The hyperfine ground state of an organic triplet with 14 nuclei

A spin 1, S₁, has H = Σ A S₁·I (model values, MHz) with 4 × ¹⁴N (I = 1, A = 30), 2 × ¹⁴N (I = 1, A = 2), 4 × ¹³C (I = 1/2, A = −6), 1 × ¹⁴N (I = 1, A = −15), 2 × ¹H (I = 1/2, A = −20) and 1 × ¹³C (I = 1/2, A = −60). Bound the lowest energy E₀.

Bounds are rounded outwards (lower ones down, upper ones up), term by term in the sums for δ. Errors come from the printed bounds.

E₀ is at least the sum of the minima of H's parts, and for spins a ≤ b a dot product lies between −a(b+1) and ab. Nucleus by nucleus, E₀ ≥ −4×30×1×(1 + 1) − 2×2×1×(1 + 1) − 4×6×1×(1/2) − 15×1×1 − 2×20×1×(1/2) − 60×1×(1/2) = −325.

Call the groups' total spins S₂ to S₇. A star of bonds has no sign problem, so by Perron–Frobenius the ground state has each at its largest size, K = 4×1 = 4 for S₂, 2×1 = 2 for S₃, 4×1/2 = 2 for S₄, 1 for S₅, 2×1/2 = 1 for S₆ and 1/2 for S₇. Lieb–Mattis gives its total spin, S = |4 + 2 − 2 − 1 − 1 − 1/2 − 1| = 1/2. The collinear state gives E₀ ≤ −1×(30×4 + 2×2 + 6×2 + 15×1 + 20×1 + 60×1/2) = −201, and group by group E₀ ≥ −30×1×(4 + 1) − 2×1×(2 + 1) − 6×1×2 − 15×1×1 − 20×1×1 − 60×1×(1/2) = −233.

Slice the couplings into nested layers, each with one coupling to a sum of spins S(…):
  28 S₁·S₂ ≥ −28×1×(4 + 1) = −140
  2 S₁·S(2,3) ≥ −2×1×(6 + 1) = −14
  −6 S₁·S₄ ≥ −6×1×2 = −12
  −15 S₁·S₅ ≥ −15×1×1 = −15
  −20 S₁·S₆ ≥ −20×1×1 = −20
  −60 S₁·S₇ ≥ −60×1×(1/2) = −30
So E₀ ≥ −231.

The negative couplings give at least −77, and the positive ones can be treated better. Split S₁ into 2 spins 1/2, and minimize each alone. For spin 1/2 and A > 0 the ground state has every group up and the central spin down, mixed with single flip-flops. Its energy is −ΣAK/2 − δ, where the secular equation reads δ = Σ A²K/(2ΣAK + 2δ − A). Here 2ΣAK = 248 and A²K = 30²×4 = 3600, 2²×2 = 8. The right side falls with δ, so upper and lower bounds alternate, starting from half the largest A:
  δ ≤ 15 gives δ ≥ 3600/248 + 8/276 ≥ 14.51 + 0.02 = 14.53
  δ ≥ 14.53 gives δ ≤ 3600/247.06 + 8/275.06 ≤ 14.58 + 0.03 = 14.61
So E₀ ≥ −77 − 2×(248/4 + 14.61) = −230.22.

From above, couple spins of sizes a and b to c (a ⊗ b → c), step by step. In a coupled state Sᵢ acts as gᵢS(X) (projection theorem), with g = 1 at first. Joining X to Y adds the energy G times the product S(X)·S(Y), where G = Σ A gᵢgⱼ over the bonds between them:
  Align S(1,7) to 3/2: g = 1/3 for spin 1/2 and 2/3 for spin 1, inner bonds −60×0.5 = −30.
  Align S(4,5,6) to 4: g = 1/4 for spin 1 and 1/2 for spin 2.
  S(1,7) with S₂, 3/2 ⊗ 4 → 5/2: product (8.75 − 3.75 − 20)/2 = −7.5, G = 30×(2/3) = 20, energy −150; g scales by (3.75 − 7.5)/8.75 = −3/7 and 10/7.
  S(1,2,7) with S(4,5,6), 5/2 ⊗ 4 → 3/2: product (3.75 − 8.75 − 20)/2 = −12.5, G = −6×(−2/7)×(1/2) − 15×(−2/7)×(1/4) − 20×(−2/7)×(1/4) = 47/14, energy −1175/28; g scales by (8.75 − 12.5)/3.75 = −1 and 2.
  S(1,2,4,5,6,7) with S₃, 3/2 ⊗ 2 → 1/2: product (0.75 − 3.75 − 6)/2 = −4.5, G = 2×(2/7) = 4/7, energy −18/7.
So E₀ ≤ −30 − 150 − 1175/28 − 18/7 = −6287/28, with S = 1/2.

Diagonalizing 1249 states certifies −227.69 ≤ E₀ ≤ −227.68 MHz. Measured from the upper end, and relative to the 26.68 that it gains below the collinear state, the errors are 365% for nuclei, 20% for groups, 12% for layers, 9.5% for δ and 12% for the coupled state. At total Sᶻ = 1/2, ⟨Sᶻ⟩ ≈ −0.247 for S₁, 1.086 for S₂, 0.973 for S₃, −0.621 for S₄, −0.285 for S₅, −0.277 for S₆ and −0.129 for S₇.